Rydberg blockade on a king's graph with vacancies (30 atoms), at detuning Δ = −1

30 atoms sit on a square grid of spacing 1 (dots are empty):
  1  2  3  .  4  5
  .  6  .  7  8  9
  . 10 11  . 12 13
 14 15 16 17 18 19
 20 21 22 23 24 25
 26 27 28  . 29 30
A radius of 1.6 blockades 77 pairs. No such pair may be doubly excited. In units of half the Rabi frequency, H = −Σ σˣᵢ − Δk on the allowed configurations, where k counts excited atoms and Δ = −1. Bound the lowest energy E₀.

Bounds, including those on Hψ/ψ, ⟨k⟩ and the cliques' levels, are rounded outwards (lower ones down, upper ones up). Widths come from the printed bounds.

Keeping the blockade only inside the cliques {1,2,6}, {3,7}, {4,5,8,9}, {10,14,15}, {11,16,17}, {12,13,18,19}, {20,21,26,27}, {22,23,28}, {24,25,29,30} enlarges the space, which can only lower the energy. Each clique is then a superatom whose drive grows as √size, with lowest level −(−1 + √(1 + 4×4))/2 > −1.562, −(−1 + √(1 + 4×3))/2 > −1.303 and −(−1 + √(1 + 4×2))/2 = −1, so E₀ ≥ −4×1.562 − 4×1.303 − 1 = −12.46.

Off-diagonal elements are ≤ 0, so E₀ ≥ min Hψ/ψ for any ψ > 0 (Barta). The N(k) configurations with k excitations leave at most F(k) atoms free to be excited. Take ψ = 0.42ᵏ. Then Hψ/ψ (last column) is lowest for an excited set that leaves the most free:
k | N | such a set | its free atoms | F | −k/0.42 + k − 0.42F ≥
0 | 1 | {} | {1…30} | 30 | −12.6
1 | 30 | {1} | {3,4,5,7…30} | 27 | −12.73
2 | 358 | {1,3} | {4,5,8…30} | 25 | −13.27
3 | 2202 | {1,3,4} | {10…30} | 21 | −12.97
4 | 7576 | {1,3,14,26} | {4,5,8,9,11,12,13,16,17,18,19,22,23,24,25,28,29,30} | 18 | −13.09
5 | 14,870 | {1,3,11,14,26} | {4,5,8,9,12,13,18,19,22,23,24,25,28,29,30} | 15 | −13.21
6 | 16,420 | {1,3,11,14,22,26} | {4,5,8,9,12,13,18,19,24,25,29,30} | 12 | −13.33
7 | 9722 | {1,3,4,11,14,22,26} | {12,13,18,19,24,25,29,30} | 8 | −13.03
8 | 2765 | {1,3,4,11,12,14,22,26} | {24,25,29,30} | 4 | −12.73
9 | 282 | {1,3,4,10,13,17,20,25,28} | {} | 0 | −12.43
So this ψ gives E₀ ≥ −13.33. From above, ψ = 0.35ᵏ weights the rows by N×0.1225ᵏ, mostly k = 0 (6.1%), k = 1 (22.6%), k = 2 (33.0%), k = 3 (24.9%), k = 4 (10.5%) and k = 5 (2.5%). The unrounded weights give ⟨k⟩ ≥ 2.200, so E₀ ≤ −(−1 + 2/0.35)⟨k⟩ ≤ −10.37.

Now let ψ be any function of k. Barta gives E₀ ≥ −13.09 if every ratio r(k) = ψ(k+1)/ψ(k) has F(k)r(k) ≤ 13.09 + k − k/r(k−1). Rounding each down:
  r(0) = 13.09/30 → 0.4363
  r(1) = (13.09 + 1 − 1/0.4363)/27 → 0.4369
  r(2) = (13.09 + 2 − 2/0.4369)/25 → 0.4204
  r(3) = (13.09 + 3 − 3/0.4204)/21 → 0.4263
  r(4) = (13.09 + 4 − 4/0.4263)/18 → 0.4281
  r(5) = (13.09 + 5 − 5/0.4281)/15 → 0.4273
  r(6) = (13.09 + 6 − 6/0.4273)/12 → 0.4206
  r(7) = (13.09 + 7 − 7/0.4206)/8 → 0.4308
  r(8) = (13.09 + 8 − 8/0.4308)/4 → 0.6299
and finally 13.09 + 9 − 9/0.6299 ≈ 7.8 ≥ 0. This is a tridiagonal eigenproblem with squared off-diagonals (k+1)F(k) = 30, 54, 75, 84, 90, 90, 84, 64, 36. Rayleigh's upper bound replaces F(k) by its mean (k+1)N(k+1)/N(k), giving 30, 2²×358/30 ≈ 47.7, 3²×2202/358 ≈ 55.4, 4²×7576/2202 ≈ 55.0, 5²×14870/7576 ≈ 49.1, 6²×16420/14870 ≈ 39.8, 7²×9722/16420 ≈ 29.0, 8²×2765/9722 ≈ 18.2, 9²×282/2765 ≈ 8.26.

Barta's and Rayleigh's bounds, each optimized separately, with parameters counted after symmetry and widths relative to the 10.5457 that driving provably gains:
  ψ(k), from the two tridiagonal eigenvalues (9 parameters): [−13.0852, −10.3934], 26%
  a factor per excited atom (30 parameters, 0.4 s): [−12.1881, −10.5242], 16%
  × a function of k (38 parameters, 3 s): [−11.6213, −10.5277], 10%
  × a factor per free atom (64 parameters, 11 s): [−10.6697, −10.5451], 1.2%
  eigenvector (all 54,226 configurations, 0.2 s): [−10.5458, −10.5457]

Eigenvectors also give E₀ ≥ −9.9525 at Δ = −1.25 and −11.1959 at −0.75. By concavity in Δ, the ground state's ⟨k⟩ lies between 4(10.5457 − 9.9525) = 2.3728 and 4(11.1959 − 10.5457) = 2.6008.